Branching on symmetry in a 2-RDM bound: 9 electrons in 8 orbitals of the cyanomethyl radical

The cyanomethyl radical (C₂H₂N, SMILES [CH2]C#N, with its heavy atoms numbered from the left). It lies in the yz plane. Bond lengths in Å: C2–N 1.16. We keep 9 electrons in 8 atom-centred combinations of ROHF/6-31G* orbitals of the doublet, and freeze the other 12. They are 1 = sp(C2→N), 2 = sp(N→C2), 3 = sp(N), 4 = px(C2), 5 = px(N), 6 = py(C2), 7 = py(N), 8 = px(C1).

H = Σ h_pq E_pq + ½ Σ (pq|rs)(E_pq E_rs − δ_qr E_ps), where E_pq = a_p†a_q + b_p†b_q, and a and b annihilate up and down electrons. Our bounds are for this finite model, defined by these rounded integrals, with h_pq = h_qp, (pq|rs) = (qp|rs) = (rs|pq) and all others zero. Repulsion integrals under 4 were replaced by their mean field. All energies are in millihartree.
h11 = −4202, h22 = −5132, h33 = −4416, h44 = −3704, h55 = −4482, h66 = −3680, h77 = −4478, h88 = −2291, h12 = −840, h13 = 50, h23 = −135, h45 = −144, h48 = −72, h58 = −18, h67 = −148
(11|11) = 829, (11|22) = 634, (11|33) = 406, (11|44) = 648, (11|55) = 478, (11|66) = 646, (11|77) = 477, (11|88) = 289, (22|22) = 1055, (22|33) = 632, (22|44) = 466, (22|55) = 763, (22|66) = 466, (22|77) = 764, (22|88) = 226, (33|33) = 765, (33|44) = 323, (33|55) = 654, (33|66) = 323, (33|77) = 655, (33|88) = 180, (44|44) = 650, (44|55) = 385, (44|66) = 577, (44|77) = 374, (44|88) = 329, (55|55) = 736, (55|66) = 374, (55|77) = 662, (55|88) = 202, (66|66) = 640, (66|77) = 385, (66|88) = 322, (77|77) = 739, (77|88) = 205, (88|88) = 588
(12|12) = 18, (13|13) = 31, (14|14) = 94, (15|15) = 7, (16|16) = 95, (17|17) = 6, (23|23) = 20, (25|25) = 100, (27|27) = 100, (34|34) = 4, (35|35) = 91, (36|36) = 5, (37|37) = 92, (45|45) = 8, (46|46) = 34, (48|48) = 5, (57|57) = 38, (67|67) = 8
(11|12) = 33, (11|13) = −92, (11|48) = −20, (22|12) = 14, (22|13) = −21, (22|23) = 5, (22|48) = −17, (22|58) = 11, (33|12) = −21, (33|13) = 58, (33|23) = −18, (33|45) = −19, (33|48) = −10, (33|58) = 12, (33|67) = −22, (44|12) = 10, (44|13) = −68, (44|23) = 9, (44|45) = −8, (44|48) = −7, (44|67) = −7, (55|12) = −5, (55|13) = 16, (55|23) = 19, (55|45) = −9, (55|48) = −12, (55|58) = 12, (55|67) = −11, (66|12) = 11, (66|13) = −67, (66|23) = 9, (66|45) = −7, (66|48) = −7, (66|67) = −7, (77|12) = −5, (77|13) = 16, (77|23) = 19, (77|45) = −9, (77|48) = −11, (77|58) = 10, (77|67) = −12, (88|13) = −23, (88|23) = 5, (88|45) = −9, (88|58) = 8, (88|67) = −10
(12|13) = −11, (12|45) = 8, (12|67) = 7, (13|23) = −7, (13|45) = −4, (13|67) = −4, (14|15) = 14, (14|18) = −12, (14|24) = 6, (14|25) = 31, (14|34) = −17, (14|35) = 14, (15|24) = 4, (15|25) = 9, (15|35) = 11, (16|17) = 13, (16|26) = 6, (16|27) = 31, (16|36) = −17, (16|37) = 15, (17|26) = 4, (17|27) = 8, (17|37) = 11, (18|25) = −5, (24|25) = 8, (25|34) = −9, (25|35) = 56, (26|27) = 8, (27|36) = −9, (27|37) = 57, (34|35) = −12, (36|37) = −12, (45|67) = 5, (46|57) = 5

We want a narrow window on the energy E of the lowest doublet. Does symmetry help more than further positivity conditions? The variational 2-RDM (two-electron reduced density matrix) lower bound, or bootstrap, is a semidefinite program. Its unknowns are the one- and two-body moments (expectation values), and it minimizes ⟨H⟩ under conditions that the true state meets. The moments that it finds, the minimizer, need not be those of any state. They can be taken real, and averaged over spin rotations and the changes of orbitals' signs that leave H unchanged. For an open shell, averaging over rotations makes the program smaller but the bound weaker. We start with the sum rules ⟨N⟩ = 9, ⟨E_pq N⟩ = 9⟨E_pq⟩ and ⟨S²⟩ = ¾, and with ⟨O†O⟩ ≥ 0 for every O that removes two electrons (the P condition), adds two (Q) or moves one (G). Our plan from the start is to branch on a symmetry. In the first step we compare that with some cheap conditions, and then we set a target for the gap. At each later step we try further conditions, going on to larger ones, up to a limit, if none gains much. We shortlist them by their results, and from that list keep the cheapest that meets the target, or else the cheapest that gains at least nine tenths as much as the best.

For orbital 1, say, α1 = a1†a1, β1 = b1†b1, α1′ = 1 − α1, n1 = E11, q1 = n1 − 1, S1 is its spin, and z1 and s1 project on zero and single occupation. A configuration lists the number of electrons in each orbital. The upper bound comes from a trial state, here the lowest doublet eigenvector, at −22791.496. Its main configurations, with their weights rounded down, are 11211111 19.0%, 02211111 9.7%, 11211021 7.0%, 20211111 6.1%, 11202111 5.6%, 11211201 3.9%. Numbers are computed in floating point unless they are called proved. Proved bounds are rounded outwards. Unproved energies and gains can be off by 1 in their last digit, as we round them so that they add up. Working uses the printed numbers, an expectation value given without working uses the unrounded moments, and a 0 may be a small number rounded.

Step 1. P, Q and G give −22811.002, which leaves a gap of 19.506. We show a few of the moments, rounded, in units of 10⁻³. We mostly pick ones that differ a lot from the trial state's, or that a test below depends on.
moment | meaning | trial state | minimizer
q4q8 | excess electrons in px(C2) times excess electrons in px(C1) | −92 | −95
S2·S4 | spin correlation of sp(N→C2) and px(C2) | −17 | −29
S2·S6 | spin correlation of sp(N→C2) and py(C2) | −19 | −31
S4·S8 | spin correlation of px(C2) and px(C1) | −148 | −228
S6·S8 | spin correlation of py(C2) and px(C1) | −16 | 5
E23 | an electron from sp(N) to sp(N→C2) | 6 | 8
E84 | an electron from px(C2) to px(C1) | 433 | 478
Against the trial state, the minimizer changes the terms of H that move no electrons by −19.69. Among the others, it saves most on moving an electron from px(C2) to px(C1) (−14.03).

To find the numbered tests, we scan thousands of simple inequalities at the minimizer, and pick a few that it breaks, favouring short ones with a large estimated gain.

(1) X = α4 + α5 + α8 − 1 takes integer values, so X(X − 1) ≥ 0.
⟨½X(X − 1)⟩ = ⟨1 − α4 − α5 − α8 + α4α5 + α4α8 + α5α8⟩ = 1000 − 496 − 526 − 490 + 67 + 143 + 289 = −13, which is impossible. The trial state gives 2.

Erdahl's T1 condition is ⟨O†O + OO†⟩ ≥ 0 for any sum O of products of three annihilators. The three-body terms cancel. T2 is like T1, but for products of a creator followed by two annihilators. T2′ extends T2 by letting each of its two squares add its own single annihilators, on any of the same orbitals, to O. Braces limit O to some orbitals. Three sets in braces give the orbitals for each of O's three factors. Doublet or quartet limits O to that spin. We can ask that a few orbitals have a positive reduced density matrix, with only the electron numbers and spins that the other orbitals can complete. Its higher moments are new unknowns, shared with any other condition on those orbitals.
A condition's cost is its number of Lagrange multipliers: one for an equation or inequality, and r(r + 1)/2 for each spin block with r rows, which makes 6304 for P, Q and G. Its least eigenvalue is that of its matrix at the current minimizer, in the moments' units, with a row for each distinct product of operators. Its gain is the rise in the bound when we add it and solve again. A density matrix has a row for each allowed state. Higher moments are chosen to make the least eigenvalue as large as possible, even where kept conditions share them.
To search for good orbitals for a type of condition, we estimate the gains of many choices, solve with up to three of the most promising, and list the best. Other candidates may just take the orbitals of a numbered test. In all we solve with 9 conditions, and list 6.
condition | cost | least eigenvalue | gain
T2 on {1,2} | 39 | 1.4 | 0.000
quartet T1 on {1,2,4,5,8} | 55 | −12 | 2.248
(1) for every choice of orbitals | 56 | – | 1.894
density matrix of {4,5,8} | 105 | −1.3 | 3.315
T1 on {8}{4,5,6}{5,7,8} | 120 | −14 | 3.067
T2′ on {6,7}†{8}{4,5} | 181 | −19 | 2.708

Now consider symmetry. Every term of H changes the number of electrons in {6,7}, {1,2,3} or {4,5,8} by an even amount, so an eigenstate can be taken to have a definite parity there, which is that of the number of singly occupied orbitals.
{6,7} is even in the trial state, which requires −s6 + s7 = 0. The minimizer has ⟨−s6 + s7⟩ = −611 + 609 = −2, which shows that it mixes in the other parity.
{1,2,3} is even in the trial state, which requires four inequalities. The minimizer does worst on −s1 + s2 + s3 ≥ 0, with ⟨−s1 + s2 + s3⟩ = −544 + 544 + 4 = 4, which passes this test.
{4,5,8} is odd in the trial state, which requires four inequalities. The minimizer does worst on 1 + s4 − s5 − s8 ≥ 0, with ⟨1 + s4 − s5 − s8⟩ = 1000 + 620 − 671 − 867 = 82, which passes this test.

We can add the density matrix of such a set with both parities, or branch: solve once with only its even states and once with only its odd ones, and take the lower of the two bounds.
orbitals | both parities | even | odd | gain
{6,7} | −22811.002 | −22810.781 | −22624.032 | 0.221
{1,2,3} | −22810.439 | −22810.399 | −22581.297 | 0.603
{4,5,8} | −22807.687 | −22654.479 | −22806.625 | 4.377
As planned, we branch. Going by the table, we pick {4,5,8}, which gains more than the best of the conditions above, though we put a low cap on their cost. The density matrix with both parities already gives 3.315 of that gain. Adding all of T1 instead would gain 10.767 at a cost of 15792. The even branch is already above the trial state, so only the odd one needs more work, and its gap is 15.129. We set a target of 2. From now on, a density matrix keeps only the states that can occur in that branch.

Step 2.
moment | meaning | trial state | minimizer
S1·S2 | spin correlation of sp(C2→N) and sp(N→C2) | −398 | −406
S1·S8 | spin correlation of sp(C2→N) and px(C1) | −8 | −14
S4·S8 | spin correlation of px(C2) and px(C1) | −148 | −194
S7·S8 | spin correlation of py(N) and px(C1) | 16 | 40
E84 | an electron from px(C2) to px(C1) | 433 | 467

The negative eigenvalues of the whole T1 matrix, over spin orbitals, add up to −257 in those units, with most weight on products of the orbitals 678 (9%), 128 (4%), 478 (3%) and 125 (3%). Those of T2 add up to −1239, led by 8†67 (2%), 8†12 (1%), 7†67 (1%) and 7†78 (1%).

(2) X = α1 + α2 − β8 takes integer values, so X(X − 1) ≥ 0.
⟨½X(X − 1)⟩ = ⟨β8 + α1α2 − α1β8 − α2β8⟩ = 486 + 1 − 228 − 262 = −3, which is impossible. The trial state gives 1.6. Mixing in 3/4.6 ≈ 65% of the trial state would repair it, so alone it can close at most that much of the gap.

We solve with 25 conditions, and list 12. From a long list like this one we also drop some at random, but never the best of all.
condition | cost | least eigenvalue | gain
(2) alone | 1 | – | 0.065
T2 on {4,5,8}†{6,7}{6,7} | 84 | −12 | 0.405
density matrix of {1,2,3} | 105 | −0.13 | 0.498
density matrix of {1,2,8} | 105 | −0.20 | 0.086
T1 on {8}{4,5,6}{5,7,8} | 120 | −11 | 0.203
quartet T2 on {1,2,3,7}†{1,6,7}{2,6,7} | 300 | −2.0 | 0.692
T2′ on {1,2}†{5,8}{4,5,8} | 372 | −4.1 | 0.567
T1 on {1,2,3,6,7} | 875 | −3.1 | 1.511
T2′ on {2,4,5,8}†{2}{1,2,3,4} | 898 | −3.6 | 0.538
T1 on {2,3}{1,2,4}{1,3,4,5,8} | 925 | −2.8 | 1.186
quartet T2 on {1,3,4,5,8}†{1,4,5,8}{2,4,5,8} | 1275 | −3.9 | 0.946
density matrices of {1,2,3,4} and {1,2,3,5} | 1870 | −0.05 | 2.972
We keep the density matrices of {1,2,3,4} and {1,2,3,5}, and the gap falls to 12.157.

Step 3.
moment | meaning | trial state | minimizer
q7q8 | excess electrons in py(N) times excess electrons in px(C1) | 6 | 12
S4·S8 | spin correlation of px(C2) and px(C1) | −148 | −184
S5·S6 | spin correlation of px(N) and py(C2) | −32 | −57
S7·S8 | spin correlation of py(N) and px(C1) | 16 | 36
E84 | an electron from px(C2) to px(C1) | 433 | 459

The negative eigenvalues of T1 add up to −196, led by 678 (11%), 478 (4%), 467 (4%) and 568 (4%). Those of T2 add up to −1019, led by 8†67 (2%), 7†67 (2%), 6†67 (2%) and 7†78 (1%).

(3) This tests the spins and occupations of py(C2), py(N) and px(C1) with the T2 operators u = a8†a6a7, v = b8†a6b7, w = b8†b6a7 and x = b4†a7b7, writing (u,v) for ⟨u†v + vu†⟩.
(u,u) = ⟨α6α7α8′ + α6′α7′α8⟩ = ⟨α8 + α6α7 − α6α8 − α7α8⟩ = 486 + 5 − 214 − 280 = −3, which is already impossible
(v,v) = ⟨α6β7β8′ + α6′β7′β8⟩ = ⟨β8 + α6β7 − α6β8 − β7β8⟩ = 486 + 304 − 225 − 280 = 285
(w,w) = ⟨β6α7β8′ + β6′α7′β8⟩ = ⟨β8 + β6α7 − β6β8 − α7β8⟩ = 486 + 304 − 214 − 255 = 321
(x,x) = ⟨β4′α7β7 + β4α7′β7′⟩ = ⟨β4 − β4α7 − β4β7 + α7β7⟩ = 494 − 305 − 273 + 238 = 154
(u,v) = ⟨a7†b8†b7a8⟩ = −24
(u,w) = ⟨a6†b8†b6a8⟩ = 12
(u,x) = ⟨−a8†b7†b4a6⟩ = 3
(v,w) = ⟨−a6†b7†b6a7⟩ = −299
(v,x) = ⟨−a7†b8†b4a6⟩ = −110
(w,x) = ⟨−b7†b8†b6b4⟩ = 113
For O = 11u + 6v + 5w + x, (O,O) = 121(−3) + 36(285) + 25(321) + 154 + 132(−24) + 110(12) + 22(3) + 60(−299) + 12(−110) + 10(113) = −1836, which is impossible. The trial state gives 422.

We solve with 18 conditions, and list 11.
condition | cost | least eigenvalue | gain
T2′ on {4,5,8}†{6,7}{6,7} | 259 | −11 | 0.369
density matrices of {1,2,8}, {2,3,7}, {3,6,7} and {6,7,8} | 420 | −1.1 | 0.412
T2 on {4,5,6,8}†{6,7}{4,6,7} | 606 | −12 | 0.515
density matrix of {1,2,6,7} | 934 | −0.04 | 1.126
T2 on {4,6,7,8} | 2380 | −11 | 0.138
T1 on {1,2,3,4,6,7} | 2695 | −2.8 | 1.119
quartet T2 on {1,2,3,4,5,7}†{1,4,5,6,7}{2,4,5,6,7} | 4095 | −2.0 | 1.319
T2 on {4,5,6,7,8}†{5,6,8}{4,5,7,8} | 6085 | −13 | 1.214
T2′ on {4,5,6,7,8}†{4,5,6}{4,5,6,7,8} | 7705 | −12 | 1.652
T2 on {4,5,6,7,8}†{4,5,7,8}{4,5,6,7,8} | 8535 | −14 | 1.422
all of T1 | 15792 | −13 | 4.469
We keep all of T1, and the gap falls to 7.688.

Step 4. The unit is now 10⁻⁴.
moment | meaning | trial state | minimizer
z3 | sp(N) empty | 28 | 46
S2·S6 | spin correlation of sp(N→C2) and py(C2) | −188 | −271
S3·S8 | spin correlation of sp(N) and px(C1) | 0 | 18
S4·S8 | spin correlation of px(C2) and px(C1) | −1480 | −1648
E84 | an electron from px(C2) to px(C1) | 4335 | 4451
Against the trial state, the minimizer changes the terms of H that move no electrons by −11.41. Among the others, it saves most on moving an electron from px(C2) to px(C1) (−3.68).

The negative eigenvalues of T2 add up to −1767, led by 3†38 (2%), 6†67 (2%), 7†67 (2%) and 5†67 (2%).

(4) The spin of px(C1) can couple to sp(N) only while that holds one electron, and S3·S8 is −¾ in a singlet and ¼ in a triplet. So S3·S8 ≤ ¼ s3.
⟨¼ s3 − S3·S8⟩ = ¼(25) − 18 = −11.75, which is impossible. The trial state gives 4.4.

We solve with 11 conditions, and list 10.
condition | cost | least eigenvalue | gain
density matrix of {3,8} | 15 | −5.8 | 0.043
density matrices of {1,3,8}, {2,3,8}, {3,4,8} and {3,5,8} | 420 | −1.7 | 0.082
density matrix of {1,2,5,6} | 935 | −0.14 | 0.807
T2′ on {4,5,6,7,8}†{4,5,6}{4,5,6,7,8} | 7705 | −27 | 0.516
T2 on {4,5,6,7,8}†{4,5,6,7}{4,5,6,7,8} | 8535 | −19 | 0.304
quartet T2 on {1,2,3,4,5,6,7,8}†{1,3,4,5,6,7}{2,3,4,5,6,7} | 14196 | −10 | 0.487
quartet T2 | 25200 | −13 | 0.885
T2 on {1,3,4,5,6,7,8}†{4,5,6,7,8}{3,4,5,6,7,8} | 35700 | −25 | 0.532
T2′ on {1,2,3,4,5,6,8}†{1,3,5,7}{1,2,4,6,7,8} | 63528 | −39 | 3.411
T2 on {1,2,3,4,5,6,7,8}†{3,4,6,7,8}{2,3,4,5,6,8} | 75008 | −28 | 1.075
We keep T2′ on {1,2,3,4,5,6,8}†{1,3,5,7}{1,2,4,6,7,8}, and the gap falls to 4.277.

Step 5.
moment | meaning | trial state | minimizer
S4·S6 | spin correlation of px(C2) and py(C2) | 242 | 303
S4·S7 | spin correlation of px(C2) and py(N) | −265 | −331
S4·S8 | spin correlation of px(C2) and px(C1) | −1480 | −1589
E23 | an electron from sp(N) to sp(N→C2) | 61 | 66
E84 | an electron from px(C2) to px(C1) | 4335 | 4409

The negative eigenvalues of T2 add up to −270, led by 6†67 (5%), 5†67 (4%), 6†48 (3%) and 7†58 (3%).

We solve with 3 conditions, and list 2.
condition | cost | least eigenvalue | gain
density matrix of {1,2,3,8} | 935 | −0.11 | 0.019
T2′ on {1,2,3,4,5,6,7,8}†{2,3,4,5,7}{2,3,5,6,8} | 70968 | −30 | 2.019
We keep T2′ on {1,2,3,4,5,6,7,8}†{2,3,4,5,7}{2,3,5,6,8}, and the gap falls to 2.258.

Step 6.
moment | meaning | trial state | minimizer
S4·S8 | spin correlation of px(C2) and px(C1) | −1480 | −1534
S5·S6 | spin correlation of px(N) and py(C2) | −323 | −343
S7·S8 | spin correlation of py(N) and px(C1) | 155 | 172
E23 | an electron from sp(N) to sp(N→C2) | 61 | 64
E84 | an electron from px(C2) to px(C1) | 4335 | 4373

The negative eigenvalues of T2 add up to −64, led by 3†38 (6%), 3†35 (5%), 6†67 (4%) and 3†23 (3%).

condition | cost | least eigenvalue | gain
density matrix of {1,2,3,8} | 935 | −0.07 | 0.006
T2 on {1,2,3,4,6,7}†{1,2,3,6,7}{1,2,3,6,7,8} | 26250 | −1.4 | 0.001
T2′ on {1,3,4,5,6,7,8}†{1,3,4,6,7,8}{1,2,3,4,6,7,8} | 73006 | −9.8 | 0.228
We keep T2′ on {1,3,4,5,6,7,8}†{1,3,4,6,7,8}{1,2,3,4,6,7,8}, and the gap falls to 2.030.

We stop here, at our limit of six steps.

The bound falls short of the target. Without branching, the same additions and the density matrix of {4,5,8} with both parities would leave 2.118. For comparison, the odd branch would leave 8.369 with all of T1 at a cost of 15792, or 0.960 with all of T2′ at a cost of 164856.

For the member of the multiplet with Sz = S, which S₊ annihilates, instead of the average over rotations, P, Q and G alone would cost 18200 and leave an energy gap of 10.356.

For the conditions that we kept, the Lagrange multipliers write H as a constant plus terms with nonnegative expectation values (a sum-of-squares certificate, too long to print). Rounding them and the trial state, checking in exact arithmetic and rounding the result outwards proves that the even branch is at least −22654.479, and that −22793.526 ≤ E ≤ −22791.496.
Evaluating the certificate in the trial state shows where the remaining gap is, rounded so as to add up: 0.042 in P, 0.071 in Q, 0.516 in G, 0.037 in the density matrix of {4,5,8}, 0.015 in the density matrices of {1,2,3,4} and {1,2,3,5}, 0.183 in all of T1, 0.143 in T2′ on {1,2,3,4,5,6,8}†{1,3,5,7}{1,2,4,6,7,8}, 0.688 in T2′ on {1,2,3,4,5,6,7,8}†{2,3,4,5,7}{2,3,5,6,8} and 0.335 in T2′ on {1,3,4,5,6,7,8}†{1,3,4,6,7,8}{1,2,3,4,6,7,8}.